A Lovász matrix for six Pauli strings on three qubits

Each site has a spin ½ with Pauli matrices X, Y, Z, and a string is a product of these. Enclose the lowest eigenvalue E₀ of
  (a) H = X₁Z₂ + X₁Y₂ + X₁X₃ + X₁Y₂Z₃ + Y₁Y₂Z₃ + X₁Z₂Y₃
  (b) H = X₁Z₂ − X₁Y₂ − 3X₁X₃ + 3X₁Y₂Z₃ − Y₁Y₂Z₃ + 2X₁Z₂Y₃

Bounds are rounded outwards (lower ones down, upper ones up). Percentages come from the rounded numbers as printed.

(a) These terms anticommute:
  X₁Z₂ with X₁Y₂, X₁Y₂Z₃
  X₁Y₂ with Y₁Y₂Z₃, X₁Z₂Y₃
  X₁X₃ with X₁Y₂Z₃, X₁Z₂Y₃
  X₁Y₂Z₃ with Y₁Y₂Z₃
  Y₁Y₂Z₃ with X₁Z₂Y₃
On any set of mutually anticommuting strings P, Σ⟨P⟩² ≤ 1, because the operator Σ⟨P⟩P has the mean Σ⟨P⟩² and squares to that same number. These inequalities can be added with weights. The weighted sets
  1 × {X₁Z₂, X₁Y₂}
  3 × {X₁Z₂, X₁Y₂Z₃}
  3 × {X₁X₃, X₁Y₂Z₃}
  5 × {X₁Y₂, Y₁Y₂Z₃, X₁Z₂Y₃}
  1 × {X₁X₃, X₁Z₂Y₃}
add up to 4⟨X₁Z₂⟩² + 6⟨X₁Y₂⟩² + 4⟨X₁X₃⟩² + 6⟨X₁Y₂Z₃⟩² + 5⟨Y₁Y₂Z₃⟩² + 6⟨X₁Z₂Y₃⟩² ≤ 13. By Cauchy–Schwarz, with each squared coupling divided by its coefficient in that sum,
  ⟨H⟩² ≤ 13·(1/4 + 1/6 + 1/4 + 1/6 + 1/5 + 1/6) = 78/5,
so E₀ ≥ −3.9497.

The strings X₁Y₂, X₁Z₂, X₁Y₂Z₃, X₁X₃, X₁Z₂Y₃ form an odd cycle in which only neighbours anticommute, so such sets need not be optimal. Write H = Σ hₖPₖ, in the order of H's terms. For a real symmetric N ⪰ 0, the operator Σ NₖₗPₖPₗ is a sum of squares, and the entries of anticommuting pairs drop out of it. With Nₖₗ = −5hₖhₗ for commuting pairs, take N =
  [10, −1, −5, 4, −5, −5]
  [−1, 5, −5, −5, 6, 3]
  [−5, −5, 10, 4, −5, −1]
  [4, −5, 4, 7, −8, −5]
  [−5, 6, −5, −8, 10, 6]
  [−5, 3, −1, −5, 6, 5]
It is positive semidefinite, since
  xᵀNx = (1/5)(−x₁ + 5x₂ − 5x₃ − 5x₄ + 6x₅ + 3x₆)² + (1/2)(3x₁ − x₃ + 2x₄ − 2x₅ − 2x₆)² + (1/5)(−2x₁ + 2x₅ + x₆)² + (−x₁ + x₃ + x₆)² + (7/2)(x₁ − x₃)².
All cross terms cancel in 5H² + Σ NₖₗPₖPₗ = 5·6 + 47. So H² ≤ 77/5 and E₀ ≥ −3.9243.

For an upper bound, take the state (unnormalized, with Z = 1 on ↑):
  (4 + 3i)|↑↑↑⟩ + (4 + 3i)|↑↑↓⟩ + (4 + 6i)|↑↓↑⟩ − 3|↑↓↓⟩ − 7|↓↑↑⟩ + (−2 − 3i)|↓↑↓⟩ + (5 + i)|↓↓↑⟩ + (−5 − i)|↓↓↓⟩ on sites 1, 2 and 3, with ⟨X₁Y₂⟩ = −34/75, ⟨X₁Z₂⟩ = ⟨X₁X₃⟩ = −172/225, ⟨X₁Y₂Z₃⟩ = −22/45, ⟨X₁Z₂Y₃⟩ = −112/225, ⟨Y₁Y₂Z₃⟩ = −32/45
This gives ⟨H⟩ = −172/225 − 34/75 − 172/225 − 22/45 − 32/45 − 112/225 = −3.68.

Hence −3.9243 ≤ E₀ ≤ −3.68, a gap of 6.6% of the trial energy's depth below the spectrum's mean (at 0). Numerically (uncertified) E₀ ≈ −3.6955, so the lower bound has 94% of the slack.

(b) The weighted sets
  3 × {X₁Z₂, X₁Y₂Z₃}
  6 × {X₁X₃, X₁Y₂Z₃}
  4 × {X₁Y₂, Y₁Y₂Z₃, X₁Z₂Y₃}
  2 × {X₁X₃, X₁Z₂Y₃}
add up to 3⟨X₁Z₂⟩² + 4⟨X₁Y₂⟩² + 8⟨X₁X₃⟩² + 9⟨X₁Y₂Z₃⟩² + 4⟨Y₁Y₂Z₃⟩² + 6⟨X₁Z₂Y₃⟩² ≤ 15. By Cauchy–Schwarz,
  ⟨H⟩² ≤ 15·(1/3 + 1/4 + 9/8 + 9/9 + 1/4 + 4/6) = 435/8,
so E₀ ≥ −7.3740.

With Nₖₗ = −3hₖhₗ for commuting pairs, take N =
  [12, −1, 9, 5, 3, −6]
  [−1, 6, −9, 9, 7, −8]
  [9, −9, 20, −11, −9, 9]
  [5, 9, −11, 19, 14, −18]
  [3, 7, −9, 14, 11, −13]
  [−6, −8, 9, −18, −13, 18]
It is positive semidefinite, since
  xᵀNx = (1/6)(−x₁ + 6x₂ − 9x₃ + 9x₄ + 7x₅ − 8x₆)² + (1/22)(13x₁ + 5x₃ + 11x₄ + 7x₅ − 12x₆)² + (1/660)(x₁ − 3x₃ + 20x₅ + 5x₆)² + (1/12)(−x₁ − x₃ + 3x₆)² + (1/915)(61x₁ + 67x₃)² + (22/61)x₃².
All cross terms cancel in 3H² + Σ NₖₗPₖPₗ = 3·25 + 86. So H² ≤ 161/3 and E₀ ≥ −7.3258.

For an upper bound, take the state:
  (1 + i)|↑↑↑⟩ − 7|↑↑↓⟩ + (−5 − i)|↑↓↑⟩ + (−2 − i)|↑↓↓⟩ + (−4 − 4i)|↓↑↑⟩ + (2 + 2i)|↓↑↓⟩ − 2|↓↓↑⟩ + (−3 − 6i)|↓↓↓⟩ on sites 1, 2 and 3, with ⟨X₁Y₂⟩ = 20/57, ⟨X₁Z₂⟩ = −88/171, ⟨X₁X₃⟩ = 2/3, ⟨X₁Y₂Z₃⟩ = −116/171, ⟨X₁Z₂Y₃⟩ = −2/3, ⟨Y₁Y₂Z₃⟩ = 106/171
This gives ⟨H⟩ = −88/171 − 20/57 − 3·(2/3) + 3·(−116/171) − 106/171 + 2·(−2/3) = −1172/171 ≤ −6.8538.

Hence −7.3258 ≤ E₀ ≤ −6.8538, a gap of 6.9% of the trial energy's depth below the spectrum's mean (at 0). Numerically E₀ ≈ −6.9090, so the lower bound has 88% of the slack.